Concavity between exact solutions for a quadratic-plus-sextic potential on the line

(a) A particle on the line has H = −d²/dx² + V with V = 4x⁶ − 50x²/3 (ħ²/2m = 1). E₀ is its lowest energy. Enclose E₀ using nearby potentials whose lowest states are known in closed form.
(b) A particle on the line has H = −d²/dx² + V with V = 4x⁶ − 62x²/3 (ħ²/2m = 1). E₀ is its lowest energy among odd states. The rest is as in (a).

Bounds, including those on roots, are rounded outwards (lower ones down, upper ones up). Gaps and percentages come from the rounded numbers as printed.

(a) The ground state has no node, so work among even states. By symmetry all formulas are written for x > 0.

Let λ be the coefficient of x² in V, here −50/3. The lowest level E(λ) is a minimum of linear functions, so it is concave. With φ = e^(−x⁴/2),
  Hφ = [(λ + 6)x²]φ
  H(x²φ) = [(λ + 14)x⁴ − 2]φ
  H(x⁴φ) = [(λ + 22)x⁶ − 12x²]φ
  H(x⁶φ) = [(λ + 30)x⁸ − 30x⁴]φ
At λ = −8N − 6, H keeps polynomials of degree N in x², times φ. The N + 1 eigenfunctions so found have at most N nodes in x > 0, so they are the lowest.

N = 0, λ = −6: E = 0.

N = 1, λ = −14: the matrix [[0, −2], [−8, 0]] has the characteristic polynomial (E − 4)(E + 4), with lowest root −4.

N = 2, λ = −22: the matrix [[0, −2, 0], [−16, 0, −12], [0, −8, 0]] has the characteristic polynomial E(E² − 128), with lowest root −8√2, between −11.3138 and −11.3137.

N = 3, λ = −30: the matrix [[0, −2, 0, 0], [−24, 0, −12, 0], [0, −16, 0, −30], [0, 0, −8, 0]] has the characteristic polynomial E⁴ − 480E² + 11520, with lowest root between −21.3229 and −21.3228.

The chord from N = 1 to 2 lies under the curve, so E₀ ≥ (2/3)(−4) + (1/3)(−11.3138) ≥ −6.438. The chord from N = 3 to 2, continued, lies over it: E₀ ≤ (5/3)(−11.3137) − (2/3)(−21.3229) ≤ −4.6409. The chord from N = 0 to 1, continued, lies over it: E₀ ≤ (4/3)(−4) ≤ −5.3333.

A rough trial state does no better. Take ψ = (1 + 9x²)φ with φ = e^(−3x²/2), so that ψ′/φ = 15x − 27x³. Averaging over the normalized φ², ⟨xⁿ⁺²⟩/⟨xⁿ⟩ = (n + 1)/6, so ⟨x²⟩ = 1/6, ⟨x⁴⟩ = 1/12, ⟨x⁶⟩ = 5/72, ⟨x⁸⟩ = 35/432 and ⟨x¹⁰⟩ = 35/288. Then
  norm = ⟨81x⁴ + 18x² + 1⟩ = 27/4 + 3 + 1 = 43/4
  kinetic = ⟨729x⁶ − 810x⁴ + 225x²⟩ = 405/8 − 135/2 + 75/2 = 165/8
  potential = ⟨324x¹⁰ + 72x⁸ − 1346x⁶ − 300x⁴ − 50x²/3⟩ = 315/8 + 35/6 − 3365/36 − 25 − 25/9 = −1825/24
and E₀ ≤ (165/8 − 1825/24)/(43/4) = −665/129 < −5.1550.

So −6.4380 ≤ E₀ ≤ −5.3333, a gap of 16% of the zero-point energy (7.02). Numerically (uncertified) E₀ ≈ −6.07126. On the same scale the lower bound misses it by 5.2%, and the upper bounds −4.6409, −5.3333 and −5.1550 by 20%, 11% and 13%.

(b) Writing ψ = xf(|x|) makes f a radial function in 3 dimensions, with ∇²f = f″ + 2f′/x and weight x². Below, x stands for |x|.

Let λ be the coefficient of x² in V, here −62/3. With φ = e^(−x⁴/2),
  Hφ = [(λ + 10)x²]φ
  H(x²φ) = [(λ + 18)x⁴ − 6]φ
  H(x⁴φ) = [(λ + 26)x⁶ − 20x²]φ
  H(x⁶φ) = [(λ + 34)x⁸ − 42x⁴]φ
At λ = −8N − 10, H keeps polynomials of degree N in x², times φ.

N = 0, λ = −10: E = 0.

N = 1, λ = −18: the matrix [[0, −6], [−8, 0]] has the characteristic polynomial E² − 48, with lowest root −4√3, between −6.9283 and −6.9282.

N = 2, λ = −26: the matrix [[0, −6, 0], [−16, 0, −20], [0, −8, 0]] has the characteristic polynomial E(E − 16)(E + 16), with lowest root −16.

N = 3, λ = −34: the matrix [[0, −6, 0, 0], [−24, 0, −20, 0], [0, −16, 0, −42], [0, 0, −8, 0]] has the characteristic polynomial E⁴ − 800E² + 48384, with lowest root between −27.0941 and −27.094.

The chord from N = 1 to 2 lies under the curve, so E₀ ≥ (2/3)(−6.9283) + (1/3)(−16) ≥ −9.9522. The chord from N = 3 to 2, continued, lies over it: E₀ ≤ (5/3)(−16) − (2/3)(−27.0941) ≤ −8.6039. The chord from N = 0 to 1, continued, lies over it: E₀ ≤ (4/3)(−6.9282) ≤ −9.2376.

A rough trial state does no better. Take f = φ = x³ e^(−2x²), so that f′/φ = 3/x − 4x. Averaging over the normalized φ², ⟨xⁿ⁺²⟩/⟨xⁿ⟩ = (n + 9)/8, so ⟨1/x²⟩ = 8/7, ⟨x²⟩ = 9/8 and ⟨x⁶⟩ = 1287/512. Then
  kinetic = ⟨16x² − 24 + 9/x²⟩ = 18 − 24 + 72/7 = 30/7
  potential = ⟨4x⁶ − 62x²/3⟩ = 1287/128 − 93/4 = −1689/128
and E₀ ≤ 30/7 − 1689/128 = −7983/896 < −8.9095.

So −9.9522 ≤ E₀ ≤ −9.2376, a gap of 8.5% of the height above the bottom of the well (8.37). Numerically (uncertified) E₀ ≈ −9.71359. On the same scale the lower bound misses it by 2.9%, and the upper bounds −8.6039, −9.2376 and −8.9095 by 13%, 5.7% and 9.6%.